Handy–Bessis bounds for the potential 3x⁴ on −1 < x < 1

A particle is held in −1 < x < 1 by hard walls, where ψ = 0. It has H = p² + V, with V = 3x⁴ and ħ = 2m = 1. Bound the lowest level, E₀.

Bounds, including derived ones, are rounded outwards (lower ones down, upper ones up). Widths come from the printed numbers.

The lowest state has no node, so μₜ = ∫xᵗψ dx are the moments of a positive measure. For a test function h, (H − E)h = R with
  R = −h″ + (3x⁴ − E)h.
At E = E₀, ∫Rψ dx = −σh(−1) − σh(1), where σ = |ψ′| at x = 1. Taking h = xᵗ for even t gives
  3μₜ₊₄ − Eμₜ − t(t − 1)μₜ₋₂ + 2σ = 0
With μ₀ = 1, in terms of E, μ₂ and μ₄,
  σ = 0.5E − 1.5μ₄
  μ₆ = (2 − E + Eμ₂ + 3μ₄)/3
  μ₈ = (−E + 12μ₂ + 3μ₄ + Eμ₄)/3
  μ₁₀ = (−E − E² + E²μ₂ + 99μ₄ + 3Eμ₄)/9
  μ₁₂ = (112 − 59E − E² + 68Eμ₂ + 177μ₄ + 3Eμ₄ + E²μ₄)/9

Their Hankel matrix must be positive, also when weighted by 1 − x². For instance,
  μ₂μ₆ − μ₄² = (2μ₂ − Eμ₂ + Eμ₂² + 3μ₂μ₄ − 3μ₄²)/3 ≥ 0
  μ₄μ₈ − μ₆² = (−4 + 4E − E² − 4Eμ₂ + 2E²μ₂ − 12μ₄ + 3Eμ₄ − E²μ₂² + 36μ₂μ₄ − 6Eμ₂μ₄ + 3Eμ₄²)/9 ≥ 0
Where that fails, some h has R > 0 and is not negative at a wall, which the integral above forbids at E₀. At E = 1.7,
  h = −x² + 1.1
  h″ = −2
  R = −3x⁶ + 3.3x⁴ + 1.7x² + 0.13
R is positive for −1 < x < 1, with minimum 0.13 at x = 0. As h > 0 too, the local energy E + R/h exceeds E, and E₀ > 1.7 (Barta).
At E = 2.3,
  h = x⁴ − 7x² + 6.04
  h″ = 12x² − 14
  R = 3x⁸ − 21x⁶ + 15.82x⁴ + 4.1x² + 0.108
R is positive for −1 < x < 1, with minimum 0.11 at x = 0. Also h > 0, so E₀ > 2.3.
At E = 2.65,
  h = −x⁴ + 4.2x² − 3.194
  h″ = −12x² + 8.4
  R = −3x⁸ + 12.6x⁶ − 6.932x⁴ + 0.87x² + 0.0641
R is positive for −1 < x < 1, with minimum 0.014 at x ≈ ±0.577. Here h(1) = 0.006, and h changes sign just inside the walls. Kept only where h < 0, so that hR < 0, the test function is a trial state of energy below E, so E₀ < 2.65.
The table has the best bounds found as more moments are used, each with an exactly checked h. Diagonalization guides the search for E. The interval's width is relative to the first excitation energy, E₁ − E₀ ≈ 7.62.

moments up to | largest parity block | E₀ | width | seconds
x⁴ | 2 | ≥ −0.1 | — | 0.04
x⁶ | 2 | ≥ 1.9 | — | 0.04
x⁸ | 3 | [2.39, 2.631] | 0.032 | 0.05
x¹⁰ | 3 | [2.52, 2.623] | 0.014 | 0.05
x¹² | 4 | [2.5850, 2.594] | 0.0012 | 0.06
x¹⁴ | 4 | [2.58776, 2.58816] | 5.2×10⁻⁵ | 0.06
x¹⁶ | 5 | [2.587983, 2.588038] | 7.2×10⁻⁶ | 0.07
x²⁰ | 6 | [2.58801530, 2.58801546] | 2.1×10⁻⁸ | 0.07

With moments up to x⁸: without the matrix weighted by 1 − x², only E₀ ≥ 1.3 is found.

Let E* be the lowest level for odd states. With test functions x h,
  R = −h″ − 2x⁻¹h′ + (3x⁴ − E)h
  3μₜ₊₄ − Eμₜ − t(t + 1)μₜ₋₂ + 2σ = 0
  σ = 0.5E − 1.5μ₄
  μ₆ = (6 − E + Eμ₂ + 3μ₄)/3
  μ₈ = (−E + 20μ₂ + 3μ₄ + Eμ₄)/3
At E = 10.193,
  h = −x⁶ + 4.9x⁴ − 9.45x² + 5.5503
  h′ = −6x⁵ + 19.6x³ − 18.9x
  h″ = −30x⁴ + 58.8x² − 18.9
  R = −3x¹⁰ + 14.7x⁸ − 18.157x⁶ + 8.7052x⁴ − 1.67615x² + 0.1257921
R is positive for −1 < x < 1, with minimum 0.0027 at x ≈ ±0.792. Also h > 0, so E* > 10.193.
At E = 10.24,
  h = x⁶ − 5.02x⁴ + 9.72x² − 5.6995
  h′ = 6x⁵ − 20.08x³ + 19.44x
  h″ = 30x⁴ − 60.24x² + 19.44
  R = 3x¹⁰ − 15.06x⁸ + 18.92x⁶ − 7.6937x⁴ + 0.8672x² + 0.04288
R is positive for −1 < x < 1, with minimum 0.0043 at x ≈ ±0.578. Here h(1) = 0.0005, and h changes sign just inside the walls, so E* < 10.24.
Moments up to x²⁰ put E* in [10.2072556, 10.20725653], and E* − E₀ in [7.61924014, 7.61924123].